Choosing moments to bound the energy of a seven-site cluster with eight bonds in the attractive Hubbard model

The seven sites have one orbital each, and the eight bonds are 1–2–3–4, 1–5, 2–5, 3–5, 3–6 and 3–7. The Hamiltonian is H = −t Σ hᵢⱼ + U Σ nᵢ↑nᵢ↓, where hᵢⱼ = Σσ (c†ᵢσ cⱼσ + h.c.) hops along a bond. Here t = 1 and U = −4, so energies are in units of t.

E₀ is the lowest energy of this finite lattice model with six electrons. Which of 11 families of constraints raise a lower bound on it most cheaply?

Bounds are rounded outwards (lower ones down, upper ones up). Unless stated otherwise, gaps and percentages come from the printed numbers.

The one-electron levels are −2.833, −1.188, 0 (twice), 0.804, 1 and 2.217, so six free electrons leave an open shell, with two in the two orbitals at 0, at a total of −8.04. With the interaction, the best determinant found gives E₀ ≤ −15.1828, and a Lanczos vector of spin 0 over 1225 determinants gives E₀ ≤ −16.1402. Their difference, 0.9574, serves as the correlation energy.

A ground state makes the matrix ⟨A†B⟩ positive semidefinite for A, B in any list of operators, and has ⟨A†(Σnᵢ − 6)⟩ = 0, so the least ⟨H⟩ under these conditions is a lower bound. The first list has 1, cᵢσ, nᵢ, nᵢ↑nᵢ↓, cᵢ↑cᵢ↓, the spins Sᵢ and their adjoints. Averaging over spin rotations and the 12 permutations of the sites that preserve H leaves 62 unknown moments, and the bound is −20.0423, which up to rounding is the free value plus U for three pairs. No state has the optimal moments found. They make site 3 empty, single and double with probabilities p₀ = 0.511, p₁ = 0.000 and p₂ = 0.489, for which Cauchy–Schwarz limits √(⟨h₂₃⟩² + ⟨h₃₄⟩² + ⟨h₃₅⟩² + ⟨h₃₆⟩² + ⟨h₃₇⟩²) to √(8p₁)(√p₀ + √p₂) = 0.00, yet they have √(0.557² + 1.060² + 0.557² + 1.060² + 1.060²) = 2.00.

At site 2 the equations of motion are
  [c₂↑, H] = −c₁↑ − c₃↑ − c₅↑ − 4n₂↓c₂↑,
  [n₂↓c₂↑, H] = −4n₂↓c₂↑ − (n₂↓c₁↑ − S⁻₂c₁↓ + c†₁↓c₂↑c₂↓) − (n₂↓c₃↑ − S⁻₂c₃↓ + c†₃↓c₂↑c₂↓) − (n₂↓c₅↑ − S⁻₂c₅↓ + c†₅↓c₂↑c₂↓).
They suggest some of these 11 candidates, each taken together with adjoints, spin-rotated images and i ↔ j:
- Hubbard operators: nᵢ↓cᵢ↑ on the 7 sites
- hops: Σσ c†ᵢσ cⱼσ on the 8 bonds
- triplet pairs: cᵢ↑cⱼ↑ on the 8 bonds
- spin-dressed electrons: Sᶻᵢcⱼ↑ + S⁻ᵢcⱼ↓ on the 8 bonds
- pair-dressed holes: c†ⱼ↓cᵢ↑cᵢ↓ on the 8 bonds
- electron triples: cᵢ↑cᵢ↓cⱼ↑ on the 8 bonds
- assisted hops: Σσ (nᵢ,−σ − ½)c†ᵢσ cⱼσ on the 8 bonds
- distant charge dressings: nᵢcₖ↑ on the 10 pairs i, k two bonds apart
- distant pairs: cᵢσ cₖσ′ on the 10 pairs i, k two bonds apart
- three-site operators: the spin-½ parts of c†cc, one factor per site, on the 13 connected triples
- three-site density matrices: ρ ⪰ 0 on the 13 connected triples

Each round tries every candidate left. The table gives the share of the remaining gap that it closes, and in brackets the moments that it adds. Of those that close at least 2% and a third of the round's largest share, the best per added moment is kept. A row ends when its family is kept. We stop after six rounds. Figures for sets whose bounds aren't printed use unrounded values.

candidate | round 1 | round 2 | round 3 | round 4 | round 5 | round 6
Hubbard operators | 86% (22)
hops | 61% (50) | 0% (43) | 12% (28) | 6% (28) | 8% (19) | 9% (12)
triplet pairs | 0% (9) | 0% (9) | 0% (9) | 0% (9) | 0% (9) | 0% (2)
spin-dressed electrons | 57% (63) | 18% (67) | 29% (82) | 17% (77) | 35% (108)
pair-dressed holes | 0% (55) | 34% (69)
electron triples | 0% (59) | 0% (51) | 26% (13)
assisted hops | 68% (131) | 2% (117) | 6% (99) | 1% (99) | 6% (84) | 4% (71)
distant charge dressings | 0% (46) | 17% (50) | 26% (88) | 31% (88)
distant pairs | 0% (29) | 0% (24) | 0% (18) | 0% (18) | 0% (14) | 0% (14)
three-site operators | 9% (267) | 15% (330) | 60% (369) | 51% (360) | 58% (395) | 72% (346)
three-site density matrices | 77% (281) | 47% (262) | 68% (213) | 57% (208) | 50% (188) | 59% (143)

round | added | moments | largest block | seconds for the kept set | E₀ ≥ | gap/correlation energy
1 | Hubbard operators | 84 | 10 | 0.04 | −16.6848 | 57%
2 | pair-dressed holes | 153 | 19 | 0.06 | −16.4979 | 37%
3 | electron triples | 166 | 19 | 0.1 | −16.4034 | 27%
4 | distant charge dressings | 254 | 28 | 0.1 | −16.3207 | 19%
5 | spin-dressed electrons | 362 | 37 | 0.2 | −16.2578 | 12%
6 | three-site density matrices | 505 | 37 | 0.3 | −16.1889 | 5.1%

The three-site operators work together with the pair-dressed holes: they raise the bound by 0.084 in round 2, but by 0.216 in round 3. Once the Hubbard operators are in, the gain from three-site density matrices falls from 2.997 to 0.256. Leaving one family out of the final set multiplies its gap by 6.9 (Hubbard operators), 3.0 (pair-dressed holes), 1.00 (electron triples), 1.42 (distant charge dressings), 1.86 (spin-dressed electrons) and 2.4 (three-site density matrices).

Here are some uncertified moments of the optima found, beside the symmetry-averaged trial state's. Spin correlations are left out where the energy needn't fix them yet.

moment | round 1 | round 2 | round 6 | trial state
⟨n₁⟩ | 0.838 | 0.849 | 0.745 | 0.708
⟨n₂⟩ | 0.699 | 0.663 | 0.631 | 0.634
⟨n₃⟩ | 0.998 | 0.984 | 0.953 | 0.938
⟨n₄⟩ | 0.922 | 0.947 | 1.013 | 1.029
⟨n₁↑n₁↓⟩ | 0.328 | 0.328 | 0.268 | 0.245
⟨n₂↑n₂↓⟩ | 0.241 | 0.220 | 0.194 | 0.194
⟨n₃↑n₃↓⟩ | 0.355 | 0.349 | 0.330 | 0.323
⟨n₄↑n₄↓⟩ | 0.425 | 0.430 | 0.458 | 0.466
⟨h₁₂⟩ | 0.997 | 0.994 | 1.000 | 1.021
⟨h₂₃⟩ | 0.620 | 0.648 | 0.585 | 0.551
⟨h₂₅⟩ | 1.012 | 1.004 | 1.064 | 1.081
⟨h₃₄⟩ | 0.891 | 0.860 | 0.840 | 0.834
⟨S₁·S₂⟩ | – | – | −0.068 | −0.071
⟨S₂·S₃⟩ | – | – | −0.029 | −0.027
⟨S₂·S₅⟩ | – | – | −0.077 | −0.079
⟨S₃·S₄⟩ | – | – | −0.051 | −0.052

The mean occupations per one-electron orbital, each rounded on its own, are:

level | round 1 | round 2 | round 6 | trial state
−2.833 | 1.931 | 1.920 | 1.872 | 1.862
−1.188 | 1.717 | 1.694 | 1.678 | 1.675
0.000 | 0.894 | 0.925 | 1.001 | 1.019
0.804 | 0.303 | 0.287 | 0.236 | 0.207
1.000 | 0.193 | 0.161 | 0.099 | 0.093
2.217 | 0.069 | 0.087 | 0.114 | 0.125

With the multipliers checked in interval arithmetic, the families kept give −16.1889 ≤ E₀ ≤ −16.1402. For other values of U, here is the bracket with the first list and Hubbard operators, and the share of it that one more family closes.

U | −8 | −2 | 1 | 2 | 4 | 8 | 16
E₀ ≤ | −26.410 | −11.741 | −7.127 | −6.381 | −5.323 | −4.245 | −3.483
E₀ ≥ | −27.113 | −12.056 | −7.297 | −6.726 | −5.936 | −5.087 | −4.404
hops | 1% | 0% | 0% | 0.3% | 2% | 1% | 1%
triplet pairs | 0% | 0% | 0% | 0% | 0% | 0% | 0%
spin-dressed electrons | 14% | 20% | 69% | 66% | 64% | 62% | 64%
pair-dressed holes | 36% | 31% | 8% | 6% | 5% | 7% | 7%
electron triples | 0% | 0% | 0% | 0% | 0% | 0% | 2%
assisted hops | 20% | 0% | 0.1% | 1% | 4% | 15% | 35%
distant charge dressings | 8% | 32% | 21% | 16% | 16% | 17% | 19%
distant pairs | 0% | 0% | 0% | 0% | 0% | 0% | 0%
three-site operators | 10% | 17% | 9% | 12% | 13% | 13% | 11%
three-site density matrices | 50% | 55% | 63% | 58% | 54% | 61% | 72%